Six quantum particles joined as a network of 7 bonds: bounds from springs

Six distinguishable particles of mass 1, except that number 2 has mass 10, move in the three-dimensional continuum at zero total momentum. They are bonded along 12, 13, 15, 23, 26, 34, 45, and H = Σpᵢ²/2mᵢ + Σ_bonds v(r), with ħ = 1. Bound the ground-state energy E for v = ln r and v = r⁶.

Bounds are rounded outwards (lower ones down, upper ones up), and the constants in their formulas in the safe direction. Percentages come from the printed numbers.

If the kinetic energy is at least Σap², with each p conjugate to its bond, then E is at least the sum of the lowest levels e(a) of ap² + v. The naive split divides each particle's 1/2m equally among its bonds. Any springs kr²/2 on the bonds give a split that wastes nothing: if their ground state has ⟨r²⟩ = (3/2)D on a bond, then a = kD²/2 and p = Σₗ⟨rₗ·r⟩pₗ/⟨r²⟩ (optimized Hall–Post). In the tables D, a and e are rounded down in turn, and sums count each bond of a row. For k = 1 the normal modes' z = ω² solve (2z − 1)(5z² − 19z + 15)(z² − 7z + 11) = 0, and are 0.500, 1.12, 2.38, 2.68, 4.62, so Σω = ΣD ≈ 7.095.
bonds | naive a | D | a
12, 23 | 1/6 + 1/60 = 11/60 | 0.76149 | 0.28993
13 | 1/6 + 1/6 = 1/3 | 1.03161 | 0.53210
15, 34 | 1/6 + 1/4 = 5/12 | 1.14939 | 0.66054
26 | 1/60 + 1/2 = 31/60 | 1.04629 | 0.54736
45 | 1/4 + 1/4 = 1/2 | 1.19493 | 0.71392

For v = ln r, scaling gives e(a) ≥ 1.04433 + (ln a)/2. The best springs obey k ∝ 1/D, solved by iteration (0.04 s) and rounded.
bond | naive e | e at k = 1 | tuned k | D | a | e
12 (×2) | 0.1961 | 0.4252 | 1 | 0.81606 | 0.33297 | 0.4944
13 | 0.4950 | 0.7288 | 0.68 | 1.20279 | 0.49187 | 0.6895
15 (×2) | 0.6065 | 0.8369 | 0.53 | 1.53652 | 0.62563 | 0.8098
26 | 0.7141 | 0.7430 | 0.61 | 1.33880 | 0.54667 | 0.7423
45 | 0.6977 | 0.8758 | 0.49 | 1.67291 | 0.68566 | 0.8556
Summing over bonds gives E ≥ 3.5120 (naive), 4.8718 (k = 1) and 4.8958 (tuned k). Parabolas α + 0.667 kr²/2 that touch v lie above it, so envelope theory gives Σα + (3/2)Σω ≤ −0.6510 + 8.5728 × √0.667, and E ≤ 6.3505. A Gaussian with variances sD has ⟨H⟩ ≤ 2.1432/s + 3.5 ln s + 3.2755, so E ≤ 5.0589 at s = 0.612. Write it as exp(−ρ²/4s). Any function of this hyperradius ρ sees at most −0.57152∇² + 7 ln ρ − 5.9641 in 15 dimensions, the operator that reproduces those terms, so E ≤ 5.0205. A sum of 50 Gaussians reaches 4.9455 (12 s).
Thus 4.8958 ≤ E ≤ 4.9455. Relative to ⟨T⟩ = 3.5, the three splits fall short by 41%, 2.1% and 1.4%, and the envelope misses by 40%. Tuning the springs closes 33% of the gap left at k = 1.

For v = r⁶, scaling gives e(a) ≥ 4.33859 a^(3/4). The best springs obey k ∝ D², solved by iteration (0.05 s) and rounded.
bond | naive e | e at k = 1 | tuned k | D | a | e
12 (×2) | 1.215 | 1.7142 | 0.59 | 0.92636 | 0.25315 | 1.5483
13 | 1.903 | 2.7029 | 0.89 | 1.13535 | 0.57361 | 2.8596
15 (×2) | 2.250 | 3.1788 | 0.97 | 1.18655 | 0.68283 | 3.2589
26 | 2.643 | 2.7609 | 0.87 | 1.12224 | 0.54784 | 2.7627
45 | 2.579 | 3.3696 | 1 | 1.20576 | 0.72692 | 3.4155
Summing over bonds gives E ≥ 14.055 (naive), 18.6194 (k = 1) and 18.6522 (tuned k). Parabolas α + 4.43 kr²/2 that touch v lie below it, so envelope theory gives Σα + (3/2)Σω ≥ −6.939 + 9.881 × √4.43, and E ≥ 13.858. A Gaussian with variances sD has ⟨H⟩ ≤ 2.4704/s + 1004.0 s³, so E ≤ 19.464 at s = 0.169. Functions of its hyperradius see at most −0.65878∇² + 0.20723 ρ⁶ in 15 dimensions, so E ≤ 19.190. A sum of 50 Gaussians reaches 18.844 (2.1 s).
Thus 18.6522 ≤ E ≤ 18.844. Relative to the best upper bound, the three splits fall short by 25%, 1.2% and 1.0%, and the envelope misses by 26%. Tuning the springs closes 15% of the gap left at k = 1.